# Onsager's bound, improved by the squares of the random-phase approximation: one S–H σ bond and three lone pairs of the molecule C=C1CN1S with its S–H10 bond stretched to 1.55 Å

The molecule C₃H₅NS (SMILES C=C1CN1S, with its heavy atoms numbered from the left), with its S–H10 bond stretched from 1.34 to 1.55 Å. We keep 8 electrons in 5 localized RHF/6-31G orbitals, and freeze the other 38. Filled in the mean field: 1 = s(S), 2 = sp(N), 3 = p(S), 4 = σ(S–H10). Empty: 5 = σ*(S–H10). The exchange integrals (pq|pq) listed below are rounded up, to keep the repulsion positive.

H = Σ h_pq E_pq + ½ Σ (pq|rs) (E_pq E_rs − δ_qr E_ps), where E_pq = a†_p↑ a_q↑ + a†_p↓ a_q↓. It is defined by these rounded integrals, in units of 5 millihartree, with h_pq = h_qp and (pq|rs) = (qp|rs) = (rs|pq). Any others are zero.
h11 = −660, h22 = −548, h33 = −588, h44 = −617, h55 = −504, h12 = 7, h13 = 1, h14 = −46, h15 = −17, h23 = 3, h24 = −14, h25 = −1, h45 = −65
(11|11) = 114, (11|22) = 46, (11|33) = 93, (11|44) = 73, (11|55) = 74, (22|22) = 147, (22|33) = 51, (22|44) = 50, (22|55) = 49, (33|33) = 95, (33|44) = 75, (33|55) = 73, (44|44) = 108, (44|55) = 101, (55|55) = 102
(12|12) = 1, (13|13) = 18, (14|14) = 7, (15|15) = 10, (24|24) = 1, (25|25) = 2, (34|34) = 5, (35|35) = 4, (45|45) = 29
(11|12) = −1, (11|14) = −1, (11|15) = −5, (11|24) = 1, (11|25) = 2, (11|45) = 21, (22|12) = −1, (22|14) = 1, (22|15) = 1, (22|24) = 2, (22|25) = −9, (22|45) = 4, (33|12) = −1, (33|14) = 4, (33|15) = 2, (33|24) = 1, (33|25) = 1, (33|45) = 17, (44|14) = 8, (44|15) = 11, (44|24) = −2, (44|25) = 4, (44|45) = −7, (55|14) = 4, (55|15) = 8, (55|24) = −2, (55|25) = 4, (55|45) = −12
(13|34) = 4, (13|35) = 3, (14|15) = 7, (14|45) = 2, (15|24) = −1, (15|45) = −3, (24|45) = 2, (25|45) = −2, (34|35) = 4

Proved bounds are rounded outwards, the gaps between them come from the printed numbers, and a number after “at most” is rounded up. Means, estimates and other approximate numbers below are rounded one at a time, so a list of them can miss its exact total in the last digit, and one that shows as zero may just be small. The bounds and gains that are used to compare choices come from unrounded coefficients, so a proof with rounded ones can differ from them. Choices that are combined are tuned again together, so their gains do not simply add.

The aim is to bound the lowest energy E of 8 electrons from below, by writing H as nonnegative operators plus a one-electron operator. Write E12 for E_pq with p = 1 and q = 2, n1 = E11, T12 = E12 + E21 and |A|² = A†A.

## The repulsion as a sum of squares

Measure the densities from their mean-field values: δn1 = n1 − 2, δn2 = n2 − 2, δn3 = n3 − 2, δn4 = n4 − 2 and δn5 = n5. Let X_pq be δn_p for p = q and T_pq for p < q, and W = ½ Σ (pq|rs) X_pq X_rs, summed over p ≤ q and r ≤ s. Then H − W = Σ h_pq E_pq + J − S. Here J is the mean field's Hartree potential less its Hartree energy, and S = ½ Σ (pr|rq) E_pq is the self-interaction:
J = −2480 + 652 n1 + 588 n2 + 628 n3 + 612 n4 + 594 n5 − 6 T12 + 24 T14 + 18 T15 + 4 T24 − 4 T25 + 70 T45
S = 75 n1 + 75.5 n2 + 61 n3 + 75 n4 + 73.5 n5 − T12 + 4 T14 + 4 T15 − T24 − 1.5 T25 − 4 T45

Completing the square in each X in turn (a Cholesky factorization) writes W as a sum of squares of Hermitian operators, whose weights are all positive: δn1 57, δn2 64, δn3 8.9, δn4 24, δn5 3.5, T12 0.49, T13 9.0, T14 2.1, T15 0.95, T24 0.28, T25 0.32, T34 2.1, T35 0.40, T45 3.6. Dropping W, as Onsager did, leaves
H ≥ −2480 − 83 n1 − 35.5 n2 − 21 n3 − 80 n4 + 16.5 n5 + 2 T12 + T13 − 26 T14 − 3 T15 + 3 T23 − 9 T24 − 3.5 T25 + 9 T45
A one-electron operator is least when the lowest eigenvectors of its matrix are filled with two electrons each. Its eigenvalues, rounded down, are −107.99, −58.81, −33.95, −20.3 and 18.03, so E ≥ −2480 − 2·107.99 − 2·58.81 − 2·33.95 − 2·20.3 = −2922.1. Here and below, weights and slacks are shown rounded, but the weights' signs and the bounds on the eigenvalues were checked in exact arithmetic.

## A trial state

H is small enough to diagonalize numerically, so we use the ground state and its energy to choose a short trial state, allowing up to seven configurations and 26 determinants in all. For an upper bound, mix these configurations, where |↑22↓2⟩ means a†_1↑ a†_2↑ a†_2↓ a†_3↑ a†_3↓ a†_4↓ a†_5↑ a†_5↓ acting on the vacuum, and so on:
φ1 = |22220⟩
φ2 = |22202⟩
φ3 = |↑22↓2⟩ − |↓22↑2⟩
φ4 = |02222⟩
φ5 = |2↑2↓2⟩ − |2↓2↑2⟩
φ6 = |2↑22↓⟩ − |2↓22↑⟩
The determinant |22220⟩ has the energy −2·660 − 2·548 − 2·588 − 2·617 + 114 + 147 + 95 + 108 + 4·46 + 4·93 + 4·73 + 4·51 + 4·50 + 4·75 − 2·1 − 2·18 − 2·7 − 2·1 − 2·5 = −2874. By the Slater–Condon rules, the lower triangle of ⟨φi|H + 2874|φj⟩ is
φ1: 0
φ2: 29, 206
φ3: 6, −60, 470
φ4: 10, 7, −42, 326
φ5: 4, −20, −6, 0, 418
φ6: 4, −4, −2, 0, 30, 218
Take ψ = 100 φ1 − 15 φ2 − 3 φ3 − 3 φ4 − 2 φ5 − 2 φ6. Then ⟨ψ|H + 2874|ψ⟩ = −50564 and ⟨ψ|ψ⟩ = 10268, so E ≤ −2874 − 50564/10268 ≤ −2878.92.

## Where the slack is

Dropping W treats every X as if it could stay at zero. But in |22220⟩ a transition density T_ia, from an orbital i to an emptier orbital a, has ⟨T_ia²⟩ = n_i − n_a, so the loss should be near ½ Σ (n_i − n_a)(ia|ia) = 10 + 2 + 4 + 29 = 45. The bounds are in fact about 43.18 apart, of which ⟨W⟩ in ψ is 35.57, and 7.61 is the one-electron operator's mean in ψ above its minimum.

## Squares that nearly vanish on the ground state

The de-excitation E_ia gives zero on the mean-field state, so a square built around it wastes little. With a little T_ia added, w E_ia + c T_ia = (w + c) E_ia + c E_ai has the form of an annihilation operator of the random-phase approximation. For any C = Σ c_pq X_pq and w > 0,
|w E_ia + C|²/w = w E_ai E_ia + ½ (T_ia C + C T_ia) + C²/w + ½ [E_ai − E_ia, C].
The two middle terms come out of W. The commutator is a one-electron operator, by [E_pq, E_rs] = δ_qr E_ps − δ_ps E_rq. The first term has to be paid for by the gap between the two orbitals' levels, which are the coefficients of n_i and n_a in the bound on H above. The operator E_ai E_ia is at most 2, and vanishes if a is empty or i is full, so for any split w = u + v with u, v ≥ 0,
2u (2 − n_i) + 2v n_a − w E_ai E_ia ≥ 0.
Subtracting this from H raises level i by 2u and lowers level a by 2v. For an estimate take C = c T_ia alone. It uses up the term ½ K T_ia² of W, where K = (ia|ia), when c + c²/w = K/2, and its commutator c (n_a − n_i) then gains c for each electron that i has more than a. The levels meet when 2w + 2c reaches their gap Δ, which gives c = KΔ/(2K + 2Δ).

| excitation i → a | K | Δ | c | w | estimated gain |
| --- | --- | --- | --- | --- | --- |
| 1 → 5 | 10 | 99.5 | 4.54 | 45.2 | 9.1 |
| 2 → 5 | 2 | 52 | 0.96 | 25.0 | 1.9 |
| 3 → 5 | 4 | 37.5 | 1.81 | 16.9 | 3.6 |
| 4 → 5 | 29 | 96.5 | 11.15 | 37.1 | 22.3 |

Excitations that share an orbital have to share its distance from the Fermi level, so begin with the best set that share none, leaving out any that gains under a tenth as much as the largest. That is 4 → 5 alone, for an estimated gain of 22.3. Once T_ia² is used up, W can stay positive only if its other terms with T_ia go too. So each further X_pq enters C with about (ia|pq)/(1 + 2c/w), less whatever any other squares already take of that coupling. Since all the levels have to fit around one Fermi level, we take w and its split into u and v from a numerical optimization of every coefficient, and then tune them to suit this rule for C.

For 4 → 5 take u = 17 and v = 0:
68 − 34 n4 − 17 E54E45 ≥ 0
|17 E45 + C45|²/17 ≥ 0, with C45 = 9.34 T45 + 10 δn1 + 1.9 δn2 + 8.1 δn3 − 3.3 δn4 − 5.7 δn5 + T14 − 1.4 T15 + T24 − T25
½ [E54 − E45, C45] = −9.34 n4 + 9.34 n5 + 0.7 T14 + 0.5 T15 + 0.5 T24 + 0.5 T25 + 1.2 T45

Subtract all these nonnegative operators from H. An exact Cholesky factorization confirms that what remains of W is still a sum of squares. Its terms in the T_ia² are roughly
4.9 T15² + 0.94 T25² + 2.0 T35² + 0.028 T45²
Dropping it leaves
H ≥ −2548 − 83 n1 − 35.5 n2 − 21 n3 − 36.66 n4 + 7.16 n5 + 2 T12 + T13 − 26.7 T14 − 3.5 T15 + 3 T23 − 9.5 T24 − 4 T25 + 7.8 T45
Its eigenvalues, rounded down, are −95.28, −41.18, −23.28, −19.49 and 10.2, so E ≥ −2548 − 2·95.28 − 2·41.18 − 2·23.28 − 2·19.49 = −2906.46.

The lower bound is at most 27.54 below the upper bound. Evaluating each nonnegative part in ψ shows where that slack lies.

| part | slack |
| --- | --- |
| the bound on E54E45 | 0.79 |
| the square for 4 → 5 | 3.41 |
| what remains of W | 15.16 |
| the one-electron part | 8.18 |

## What to add next

- A square for another excitation takes its exchange integral out of W, but competes for the same gaps.
- The bound on E_ai E_ia is loose when both electrons have moved from i to a. Squares of pair operators can put that slack to use. A plain square leaves a loss of K − 2c = K²/(K + Δ), which is roughly twice the pair's true correlation energy, so they should win back about half of that.
- Any sum q of the δn is an integer, so q(q + 1) ≥ 0 and q(q − 1) ≥ 0. Subtracting a multiple of the first spends some of W to lower those orbitals' levels, and of the second to raise them, which can leave more room for u and v.
- A leftover term in T_ia lets the one-electron part mix i and a without paying any repulsion. Centring the squares on another density adds that density's potential, which can cancel the term.

With every coefficient optimized numerically, the inequalities used so far would give about −2906.18. The table has a selection of candidates. The last column is how much each candidate would add to that, optimized in the same way (computed, not proved).

| candidate | evidence | gain |
| --- | --- | --- |
| a square for 1 → 5 | what remains of W's T15² term is 9.0 in ψ, and level 5 is now 90.2 above level 1 | 11.29 |
| a square for 2 → 5 | what remains of W's T25² term is 1.8 in ψ, and level 5 is now 42.7 above level 2 | 3.55 |
| a square for 3 → 5 | what remains of W's T35² term is 3.9 in ψ, and level 5 is now 28.2 above level 3 | 4.34 |
| pair squares for 4 → 5 | ½ K²/(K + Δ) ≈ 3.35 | 2.92 |
| a downward shift of level 3 | now at −21.0 | 0.00 |
| an upward shift of levels 4 and 5 | now at −36.7 and 7.2 | 0.41 |
| new centres | T45 has the coefficient 7.8, and level 5 is now 43.8 above level 4 | 7.52 |

Go through the best candidates in order of gain, keeping each that still adds enough to those already kept, up to three now and two more in a second and last round. What counts as enough is set afresh in each round, from its best gain and the distance to the upper bound. Take a square for 1 → 5, new centres and a square for 3 → 5, for a bound of about −2887.49.

After that the others would add: a square for 2 → 5, 1.92; pair squares for 4 → 5, 2.56; a downward shift of level 3, 0.08; an upward shift of levels 4 and 5, 0.40.

Take pair squares for 4 → 5 and a square for 2 → 5 as well, for a bound of about −2882.96.

## The improved proof

Start again from Onsager's form of H, with new weights and with operators D in place of the C. The weights are found as before, and the D follow the same rule as the C. With that rule and the rounding, the proof can fall short of the optimized bound.

With the pair operator P_p = a_p↓ a_p↑, the bound on E_ai E_ia still holds after subtracting 2u |P_i†|² + 2v |P_a|². Put in their place 2u |P_i† + t P_a†|² + 2v |P_a + t P_i|², which nearly vanish if −t is near the amplitude for moving the pair from i to a. Since 2 (P_a†P_i + P_i†P_a) = T_ia² − 2 E_ai E_ia + n_a − n_i, 2|P_i|² ≤ n_i and 2|P_a†|² ≤ 2 − n_a, that gives
2u (2 − n_i) + 2v n_a + ½ s (T_ia² + n_a − n_i) + u t² (2 − n_a) + v t² n_i − w E_ai E_ia ≥ 0,
where s = 2 (u + v) t and w = u + v + s. We round u t² and v t² up.

For 4 → 5 take u = 22.5, v = 0 and s = 9, so that t ≈ 0.20:
91.8 − 49.5 n4 + 3.6 n5 + 4.5 T45² − 31.5 E54E45 ≥ 0
|31.5 E45 + D45|²/31.5 ≥ 0, with D45 = 7.95 T45 + 13.9 δn1 + 2.4 δn2 + 11.5 δn3 − 4.1 δn4 − 7.6 δn5 + 1.6 T14 − 1.27 T15 + 1.3 T24 − 1.18 T25
½ [E54 − E45, D45] = −7.95 n4 + 7.95 n5 + 0.635 T14 + 0.8 T15 + 0.59 T24 + 0.65 T25 + 1.75 T45

For 1 → 5 take u = 19.1 and v = 0:
76.4 − 38.2 n1 − 19.1 E51E15 ≥ 0
|19.1 E15 + D15|²/19.1 ≥ 0, with D15 = 4.07 T15 − 2.7 δn1 + 0.8 δn2 + 2.1 δn3 + 7.5 δn4 + 5.2 δn5 + 5 T14 − 0.6 T24 − 0.05 T25 − 0.77 T45
½ [E51 − E15, D15] = −4.07 n1 + 4.07 n5 + 0.025 T12 + 0.385 T14 − 3.95 T15 + 2.5 T45

For 3 → 5 take u = 9.5 and v = 0:
38 − 19 n3 − 9.5 E53E35 ≥ 0
|9.5 E35 + D35|²/9.5 ≥ 0, with D35 = 1.69 T35 + 2.2 T13 + 2.9 T34
½ [E53 − E35, D35] = −1.69 n3 + 1.69 n5 + 1.1 T15 + 1.45 T45

For 2 → 5 take u = 4.6 and v = 0:
18.4 − 9.2 n2 − 4.6 E52E25 ≥ 0
|4.6 E25 + D25|²/4.6 ≥ 0, with D25 = 0.8 T25 + 2.2 δn1 − 6.5 δn2 + 1.4 δn3 + 2.8 δn4 + 2.6 δn5 + 0.1 T14 − 0.01 T15 + 0.1 T24 − 0.17 T45
½ [E52 − E25, D25] = −0.8 n2 + 0.8 n5 + 0.005 T12 + 0.085 T24 − 4.55 T25 + 0.05 T45

To recentre, replace each X by X − x in the D and in what remains of W, and each E_ia in its square by E_ia − x_ia/2. These squares stay nonnegative, and the commutators don't change. The x are tuned numerically along with the weights, and x_ia tends to have the opposite sign to the leftover coefficient of T_ia:
−0.02 for δn1, −0.02 for δn2, −0.02 for δn3, −0.08 for δn4, 0.14 for δn5, −0.04 for T12, −0.06 for T13, 0.1 for T14, 0.08 for T24, −0.04 for T25, 0.08 for T34, −0.02 for T35, −0.04 for T45
The old squares minus the new ones is linear in the X, and joins the one-electron part. It is Σ (pq|rs) x_pq (X_rs − ½ x_rs) + ½ Σ (w − 2s) x_ia (T_ia − ½ x_ia). That comes to
2.59961 − 1.44 n1 − 1.52 n2 − 0.76 n3 + 2.3 n4 + 2.84 n5 + 0.02 T12 − 0.82 T13 + 0.46 T14 + 1.02 T15 − 0.2 T24 + 0.268 T25 + 0.08 T34 − 0.035 T35 − 2.95 T45

Subtract all these nonnegative operators from H. An exact Cholesky factorization confirms that what remains of W is still a sum of squares. Its terms in the T_ia² are roughly
0.012 T15² + 0.017 T25² + 0.0094 T35² + 0.0062 T45²
Dropping it leaves
H ≥ −2702.00039 − 42.17 n1 − 27.02 n2 − 1.07 n3 − 20.25 n4 + 1.23 n5 + 1.99 T12 + 0.18 T13 − 26.56 T14 + 0.07 T15 + 3 T23 − 9.875 T24 + 0.668 T25 + 0.08 T34 − 0.035 T35 + 0.3 T45
Its eigenvalues, rounded down, are −60.42, −30, −1.3, 1.16 and 1.25, so E ≥ −2702.00039 − 2·60.42 − 2·30 − 2·1.3 + 2·1.16 = −2883.12039.

The lower bound is at most 4.21 below the upper bound. Evaluating each nonnegative part in ψ shows where that slack lies.

| part | slack |
| --- | --- |
| the bound on E54E45 | 0.17 |
| the square for 4 → 5 | 0.43 |
| the bound on E51E15 | 0.07 |
| the square for 1 → 5 | 1.32 |
| the bound on E53E35 | 0.00 |
| the square for 3 → 5 | 0.62 |
| the bound on E52E25 | 0.00 |
| the square for 2 → 5 | 0.20 |
| what remains of W | 0.82 |
| the one-electron part | 0.56 |
| rounding of the total and of the rows above | 0.02 |

## Result

So, rounding outwards, −2883.13 ≤ E ≤ −2878.92 is proved for this Hamiltonian. The window is 4.21 wide (about 21 millihartree), against the 4.92 by which the upper bound lies below the mean-field determinant. Diagonalizing in floating point gives E ≈ −2879.05, which isn't part of the proof.

# The same method for one S–H σ bond and three lone pairs of the molecule C=C1CN1S with its S–H10 bond stretched to 2.30 Å

The molecule C₃H₅NS (SMILES C=C1CN1S, with its heavy atoms numbered from the left), with its S–H10 bond stretched from 1.34 to 2.30 Å. We keep 8 electrons in 5 localized RHF/6-31G orbitals, and freeze the other 38. Filled in the mean field: 1 = s(S), 2 = sp(N), 3 = p(S), 4 = σ(S–H10). Empty: 5 = σ*(S–H10). The exchange integrals (pq|pq) listed below are rounded up, to keep the repulsion positive.

H = Σ h_pq E_pq + ½ Σ (pq|rs) (E_pq E_rs − δ_qr E_ps), where E_pq = a†_p↑ a_q↑ + a†_p↓ a_q↓. It is defined by these rounded integrals, in units of 5 millihartree, with h_pq = h_qp and (pq|rs) = (qp|rs) = (rs|pq). Any others are zero.
h11 = −661, h22 = −540, h33 = −573, h44 = −509, h55 = −472, h12 = 3, h13 = 1, h14 = −26, h15 = −13, h23 = 3, h24 = −26, h25 = 3, h45 = −88
(11|11) = 112, (11|22) = 47, (11|33) = 95, (11|44) = 68, (11|55) = 68, (22|22) = 143, (22|33) = 51, (22|44) = 46, (22|55) = 48, (33|33) = 95, (33|44) = 65, (33|55) = 64, (44|44) = 81, (44|55) = 81, (55|55) = 87
(12|12) = 1, (13|13) = 20, (14|14) = 9, (15|15) = 10, (24|24) = 2, (25|25) = 5, (34|34) = 4, (35|35) = 3, (45|45) = 31
(11|12) = −1, (11|14) = −2, (11|15) = −3, (11|24) = 4, (11|25) = 3, (11|45) = 25, (22|12) = −1, (22|14) = 1, (22|15) = 1, (22|24) = 2, (22|25) = −17, (22|45) = 6, (33|12) = −1, (33|14) = 2, (33|15) = 1, (33|24) = 4, (33|25) = 2, (33|45) = 21, (44|14) = 6, (44|15) = 7, (44|24) = −1, (44|25) = 6, (44|45) = −5, (55|14) = 4, (55|15) = 5, (55|24) = −2, (55|25) = 6, (55|45) = −10
(12|14) = 1, (12|15) = 1, (12|45) = −1, (13|34) = 2, (13|35) = 2, (14|15) = 9, (15|24) = −1, (15|45) = −2, (24|25) = −1, (24|45) = 5, (25|45) = −3, (34|35) = 3

The aim is to bound the lowest energy E of 8 electrons from below, by writing H as nonnegative operators plus a one-electron operator.

## The repulsion as a sum of squares

Measure the densities from their mean-field values: δn1 = n1 − 2, δn2 = n2 − 2, δn3 = n3 − 2, δn4 = n4 − 2 and δn5 = n5. Then H − W = Σ h_pq E_pq + J − S.
J = −2350 + 644 n1 + 574 n2 + 612 n3 + 520 n4 + 522 n5 − 6 T12 + 14 T14 + 12 T15 + 18 T24 − 12 T25 + 94 T45
S = 76 n1 + 75.5 n2 + 61 n3 + 63.5 n4 + 68 n5 − T12 + 2 T14 + 2 T15 − 0.5 T24 − 2.5 T25 − 2 T45

Completing the square in each X in turn (a Cholesky factorization) writes W as a sum of squares of Hermitian operators, whose weights are all positive: δn1 56, δn2 62, δn3 6.7, δn4 17, δn5 2.9, T12 0.49, T13 10, T14 2.9, T15 0.45, T24 0.30, T25 0.16, T34 1.9, T35 0.37, T45 3.9. Dropping W, as Onsager did, leaves
H ≥ −2350 − 93 n1 − 41.5 n2 − 22 n3 − 52.5 n4 − 18 n5 − 2 T12 + T13 − 14 T14 − 3 T15 + 3 T23 − 7.5 T24 − 6.5 T25 + 8 T45
Its eigenvalues, rounded down, are −97.71, −52.67, −41.59, −21.71 and −13.35, so E ≥ −2350 − 2·97.71 − 2·52.67 − 2·41.59 − 2·21.71 = −2777.36.

## A trial state

H is small enough to diagonalize numerically, so we use the ground state and its energy to choose a short trial state, allowing up to seven configurations and 26 determinants in all. For an upper bound, mix these configurations, where |2↑2↓2⟩ means a†_1↑ a†_1↓ a†_2↑ a†_3↑ a†_3↓ a†_4↓ a†_5↑ a†_5↓ acting on the vacuum, and so on:
φ1 = |22220⟩
φ2 = |22202⟩
φ3 = |2↑2↓2⟩ − |2↓2↑2⟩
φ4 = |↑22↓2⟩ − |↓22↑2⟩
φ5 = |2↑22↓⟩ − |2↓22↑⟩
φ6 = |02222⟩
φ7 = |↑222↓⟩ − |↓222↑⟩
The determinant |22220⟩ has the energy −2·661 − 2·540 − 2·573 − 2·509 + 112 + 143 + 95 + 81 + 4·47 + 4·95 + 4·68 + 4·51 + 4·46 + 4·65 − 2·1 − 2·20 − 2·9 − 2·2 − 2·4 = −2719. By the Slater–Condon rules, the lower triangle of ⟨φi|H + 2719|φj⟩ is
φ1: 0
φ2: 31, 78
φ3: 6, −20, 224
φ4: 4, −28, 2, 306
φ5: 4, −10, 30, −4, 150
φ6: 10, 9, −2, −12, −2, 267
φ7: 0, 0, −2, 88, 2, 16, 224
Take ψ = 100 φ1 − 37 φ2 − 5 φ3 − 5 φ4 − 4 φ5 − 3 φ6 + 2 φ7. Then ⟨ψ|H + 2719|ψ⟩ = −142863 and ⟨ψ|ψ⟩ = 11518, so E ≤ −2719 − 142863/11518 ≤ −2731.40.

## Where the slack is

Dropping W treats every X as if it could stay at zero. But in |22220⟩ a transition density T_ia, from an orbital i to an emptier orbital a, has ⟨T_ia²⟩ = n_i − n_a, so the loss should be near ½ Σ (n_i − n_a)(ia|ia) = 10 + 5 + 3 + 31 = 49. The bounds are in fact about 45.96 apart, of which ⟨W⟩ in ψ is 28.20, and 17.75 is the one-electron operator's mean in ψ above its minimum. Rounding accounts for the remaining 0.01.

## Squares that nearly vanish on the ground state

| excitation i → a | K | Δ | c | w | estimated gain |
| --- | --- | --- | --- | --- | --- |
| 1 → 5 | 10 | 75 | 4.4 | 33.1 | 8.8 |
| 2 → 5 | 5 | 23.5 | 2.06 | 9.7 | 4.1 |
| 3 → 5 | 3 | 4 | 0.86 | 1.1 | 1.7 |
| 4 → 5 | 31 | 34.5 | 8.16 | 9.1 | 16.3 |

Excitations that share an orbital have to share its distance from the Fermi level, so begin with the best set that share none, leaving out any that gains under a tenth as much as the largest. That is 4 → 5 alone, for an estimated gain of 16.3. Once T_ia² is used up, W can stay positive only if its other terms with T_ia go too. So each further X_pq enters C with about (ia|pq)/(1 + 2c/w), less whatever any other squares already take of that coupling.

For 4 → 5 take u = 3 and v = 0:
12 − 6 n4 − 3 E54E45 ≥ 0
|3 E45 + C45|²/3 ≥ 0, with C45 = 5.48 T45 + 5.37 δn1 + 1.29 δn2 + 4.51 δn3 − 1.07 δn4 − 2.15 δn5 − 0.21 T12 − 0.43 T15 + 1.07 T24 − 0.64 T25
½ [E54 − E45, C45] = −5.48 n4 + 5.48 n5 + 0.215 T14 + 0.32 T24 + 0.535 T25 + 0.54 T45

Subtract all these nonnegative operators from H. An exact Cholesky factorization confirms that what remains of W is still a sum of squares. Its terms in the T_ia² are roughly
4.9 T15² + 2.4 T25² + 1.5 T35² + 0.0099 T45²
Dropping it leaves
H ≥ −2362 − 93 n1 − 41.5 n2 − 22 n3 − 41.02 n4 − 23.48 n5 − 2 T12 + T13 − 14.215 T14 − 3 T15 + 3 T23 − 7.82 T24 − 7.035 T25 + 7.46 T45
Its eigenvalues, rounded down, are −96.96, −46.86, −39.22, −21.9 and −16.09, so E ≥ −2362 − 2·96.96 − 2·46.86 − 2·39.22 − 2·21.9 = −2771.88.

The lower bound is at most 40.48 below the upper bound.

| part | slack |
| --- | --- |
| the bound on E54E45 | 0.74 |
| the square for 4 → 5 | 3.42 |
| what remains of W | 17.30 |
| the one-electron part | 19.02 |

## What to add next

With every coefficient optimized numerically, the inequalities used so far would give about −2771.45. The table has a selection of candidates. The last column is how much each candidate would add to that, optimized in the same way (computed, not proved).

| candidate | evidence | gain |
| --- | --- | --- |
| a square for 1 → 5 | what remains of W's T15² term is 8.1 in ψ, and level 5 is now 69.5 above level 1 | 9.91 |
| a square for 2 → 5 | what remains of W's T25² term is 4.1 in ψ, and level 5 is now 18.0 above level 2 | 8.07 |
| a square for 3 → 5 | what remains of W's T35² term is 2.6 in ψ, and level 5 is now 1.5 below level 3 | 2.13 |
| pair squares for 4 → 5 | ½ K²/(K + Δ) ≈ 7.34 | 1.60 |
| a downward shift of level 3 | now at −22.0 | 0.21 |
| an upward shift of levels 4 and 5 | now at −41.0 and −23.5 | 1.06 |
| new centres | T45 has the coefficient 7.5, and level 5 is now 17.5 above level 4 | 16.25 |

Take new centres, a square for 1 → 5 and a square for 2 → 5, for a bound of about −2745.48.

After that the others would add: a square for 3 → 5, 0.68; pair squares for 4 → 5, 1.91; a downward shift of level 3, 0.30; an upward shift of levels 4 and 5, 0.92.

Take pair squares for 4 → 5 as well, for a bound of about −2743.57.

## The improved proof

Start again from Onsager's form of H, with new weights and with operators D in place of the C.

For 4 → 5 take u = 3.6, v = 0 and s = 3.5, so that t ≈ 0.49:
16.12 − 8.95 n4 + 0.89 n5 + 1.75 T45² − 7.1 E54E45 ≥ 0
|7.1 E45 + D45|²/7.1 ≥ 0, with D45 = 6.92 T45 + 8.6 δn1 + 1.5 δn2 + 7.3 δn3 − 1.4 δn4 − 3.1 δn5 − 0.3 T12 + 0.2 T14 − 0.33 T15 + 1.7 T24 − 0.82 T25
½ [E54 − E45, D45] = −6.92 n4 + 6.92 n5 + 0.165 T14 + 0.1 T15 + 0.41 T24 + 0.85 T25 + 0.85 T45

For 1 → 5 take u = 14.3 and v = 0:
57.2 − 28.6 n1 − 14.3 E51E15 ≥ 0
|14.3 E15 + D15|²/14.3 ≥ 0, with D15 = 3.9 T15 − 1.4 δn1 + 0.7 δn2 + 1.1 δn3 + 4.5 δn4 + 3.1 δn5 + 0.6 T12 + 5.8 T14 − 0.5 T24 − 0.04 T25 − 0.66 T45
½ [E51 − E15, D15] = −3.9 n1 + 3.9 n5 + 0.02 T12 + 0.33 T14 − 2.25 T15 + 0.3 T25 + 2.9 T45

For 2 → 5 take u = 2.2 and v = 0:
8.8 − 4.4 n2 − 2.2 E52E25 ≥ 0
|2.2 E25 + D25|²/2.2 ≥ 0, with D25 = 1.43 T25 + 2.1 δn1 − 7.2 δn2 + 1.6 δn3 + 2.5 δn4 + 2.3 δn5 − 0.01 T15 − 0.3 T24 − 0.25 T45
½ [E52 − E25, D25] = −1.43 n2 + 1.43 n5 + 0.005 T12 + 0.125 T24 − 4.75 T25 − 0.15 T45

To recentre, replace each X by X − x in the D and in what remains of W, and each E_ia in its square by E_ia − x_ia/2. The x are tuned numerically along with the weights, and x_ia tends to have the opposite sign to the leftover coefficient of T_ia:
−0.04 for δn1, −0.1 for δn2, −0.14 for δn3, −0.34 for δn4, 0.6 for δn5, −0.12 for T12, −0.16 for T13, 0.2 for T14, −0.02 for T15, 0.34 for T24, 0.34 for T34, −0.2 for T35, 0.08 for T45
The old squares minus the new ones is linear in the X, and joins the one-electron part. It is Σ (pq|rs) x_pq (X_rs − ½ x_rs) + ½ Σ (w − 2s) x_ia (T_ia − ½ x_ia). That comes to
13.37981 − 1.66 n1 − 8.7 n2 − 2.36 n3 + 4.96 n4 + 7.4 n5 + 0.26 T12 − 2.92 T13 + 1.56 T14 + 1.337 T15 − 0.68 T24 + 2.28 T25 + 0.44 T34 + 0.1 T35 − 4.496 T45

Subtract all these nonnegative operators from H. An exact Cholesky factorization confirms that what remains of W is still a sum of squares. Its terms in the T_ia² are roughly
0.021 T15² + 0.046 T25² + 1.5 T35² + 0.027 T45²
Dropping it leaves
H ≥ −2418.74019 − 62.16 n1 − 44.37 n2 − 24.36 n3 − 31.67 n4 − 23.74 n5 − 1.765 T12 − 1.92 T13 − 12.935 T14 + 0.487 T15 + 3 T23 − 8.715 T24 − 0.62 T25 + 0.44 T34 + 0.1 T35 − 0.096 T45
Its eigenvalues, rounded down, are −67.92, −46.84, −24.09, −23.76 and −23.71, so E ≥ −2418.74019 − 2·67.92 − 2·46.84 − 2·24.09 − 2·23.76 = −2743.96019.

The lower bound is at most 12.57 below the upper bound.

| part | slack |
| --- | --- |
| the bound on E54E45 | 0.13 |
| the square for 4 → 5 | 1.13 |
| the bound on E51E15 | 0.08 |
| the square for 1 → 5 | 2.22 |
| the bound on E52E25 | 0.01 |
| the square for 2 → 5 | 1.57 |
| what remains of W | 6.28 |
| the one-electron part | 1.13 |
| rounding of the total and of the rows above | 0.02 |

## Result

So, rounding outwards, −2743.97 ≤ E ≤ −2731.40 is proved for this Hamiltonian. The window is 12.57 wide (about 63 millihartree), against the 12.4 by which the upper bound lies below the mean-field determinant. Diagonalizing in floating point gives E ≈ −2731.55, which isn't part of the proof.